Completing the square for HeH₅⁶⁺ as a square bipyramid

Nuclei 1–4 (charge 1) are at height z = 0, 0.56 from the z axis, at azimuths 0°, 90°, 180° and 270°; nucleus 5 (charge 1) is at (0,0,0.48); nucleus 6 (charge 2) is at (0,0,−0.48). They are held fixed. An electron in ℝ³, at distances r₁, …, r₆ from them, has H = −½Δ − 1/r₁ − … − 1/r₅ − 2/r₆ in atomic units. We bound its ground energy E from below by an inequality that holds point by point.

Bounds are rounded outwards (lower ones down, upper ones up). Gaps, and the percentages of them closed, come from the printed numbers.

For any real vector field F, ‖∇ψ + Fψ‖² ≥ 0 shows that E is at least the infimum of W = V + ½div F − ½|F|², V being H's potential. With unit vectors uᵢ pointing away from the nuclei, div uᵢ = 2/rᵢ. So F = u₁ + u₂ + u₃ + u₄ + u₅ + 2u₆ cancels V exactly, but reaches |F| = 7 far away and proves only E ≥ −24.5.

The point group C₄v makes the sites within {1–4} equivalent. The distances are
site | to 1 | to 2 | to 3 | to 4 | to 5 | to 6
1 | 0 | 0.792 | 1.12 | 0.792 | 0.738 | 0.738
5 | 0.738 | 0.738 | 0.738 | 0.738 | 0 | 0.96
6 | 0.738 | 0.738 | 0.738 | 0.738 | 0.96 | 0

Keep those cusps but let F = Σ fᵢuᵢ weaken with tᵢ = rᵢ/(rᵢ + 0.6). Then V + ½div F = Σ [(fᵢ − Zᵢ)/rᵢ + ½uᵢ·∇fᵢ], Zᵢ being the charges. Tuning the coefficients, and then searching among round ones nearby, gives
f₁ = 1 − 2t₁ − 2.5t₁² − 0.1t₁(t₂+t₄) + 1.1t₁t₃ + 1.2t₁t₅ + 0.8t₁t₆,
f₅ = 1 − 0.1t₅ − 1.3t₅² + 0.6t₅(t₁+t₂+t₃+t₄) + 0.6t₅t₆,
f₆ = 2 − 1.4t₆ − 1.3t₆² + 1.6t₆(t₁+t₂+t₃+t₄) − 1.8t₆t₅,
and the others by symmetry. Far away every t is 1, so Σ fᵢ = 4×(−0.6) + 2.6 + 3.9 = 4.1 and W = −8.405. At some nearer points, in floating point, with W from the two rounded columns before it:
point | all tᵢ | all fᵢ | V + ½div F | ½F² | W
centroid | 0.48 0.48 0.48 0.48 0.44 0.44 | 0.09 0.09 0.09 0.09 1.33 2.14 | −8.631 | 0.325 | −8.956
midway 1–5 | 0.38 0.53 0.59 0.53 0.38 0.56 | 0.43 −0.02 −0.34 −0.02 1.37 2.24 | −6.947 | 1.640 | −8.587
midway 1–6 | 0.38 0.53 0.59 0.53 0.56 0.38 | 0.46 0.02 −0.30 0.02 1.35 2.13 | −7.649 | 1.111 | −8.760
midway 1–2 | 0.40 0.40 0.60 0.60 0.51 0.51 | 0.44 0.44 −0.27 −0.27 1.37 2.10 | −7.247 | 1.647 | −8.894
0.6 beyond 1, seen from the centroid | 0.50 0.68 0.74 0.68 0.68 0.68 | 0.39 −0.18 −0.55 −0.18 1.67 2.45 | −3.019 | 5.607 | −8.626
At a nucleus W stays finite, but can depend on the direction of approach: −7.53 ± 0.41 at 1, −6.78 ± 1.48 at 5 and −8.02 ± 0.31 at 6. The lowest value that a search finds is −9.034, at the distances 0.54, 0.54, 1.1, 1.1, 0.97, 0.54 from the nuclei. Points prove nothing between them, so interval arithmetic covers space, up to symmetry, with about 90000 boxes, and proves W ≥ −9.04 in all of them and beyond. Hence E ≥ −9.04.

W is concave in the coefficients, so tuning them is a convex problem. The proved floors below come from unrounded coefficients, tuned with a penalty on their size and a margin far away to spare boxes; the last column is the optimum without those, on sample points and uncertified. If ten million boxes give no proof, the penalty is raised, and the table counts only the last try. Gaps are measured from the top of −8.7844 ≤ E ≤ −8.7818, which 16 Sturmian shells give in 1.3 s.
terms in fᵢ | coefficients | E ≥ | gap/(−E) | boxes | time | optimum
tᵢ | 3 | −13 | 48% | 2000 | 0.2 s | −12.9
up to tᵢ² | 6 | −11.2 | 28% | 5000 | 0.2 s | −11.0
up to tᵢ⁴ | 12 | −9.85 | 12% | 90000 | 0.5 s | −9.80
up to tᵢ², tᵢtⱼ | 14 | −9.02 | 2.7% | 200000 | 1.6 s | −8.99
up to tᵢ³, tᵢtⱼ | 17 | −8.869 | 0.99% | 2000000 | 6.9 s | −8.866
up to tᵢ⁴, tᵢtⱼ, tᵢ²tⱼ, tᵢtⱼ² | 36 | −8.803 | 0.24% | 6000000 | 29 s | −8.799

From the optimum −11.0, two more powers of tᵢ close 54% of the gap, and the products tᵢtⱼ instead close 91%. Leaving out one product and its symmetric partners lowers the optimum −8.99 to −9.06 for t₁t₆ (0.738 apart), but widens the fourth row's optimal gap by under a fifth for t₁t₂ (0.792 apart), t₁t₃ (1.12 apart), t₁t₅ (0.738 apart) or t₅t₆ (0.96 apart).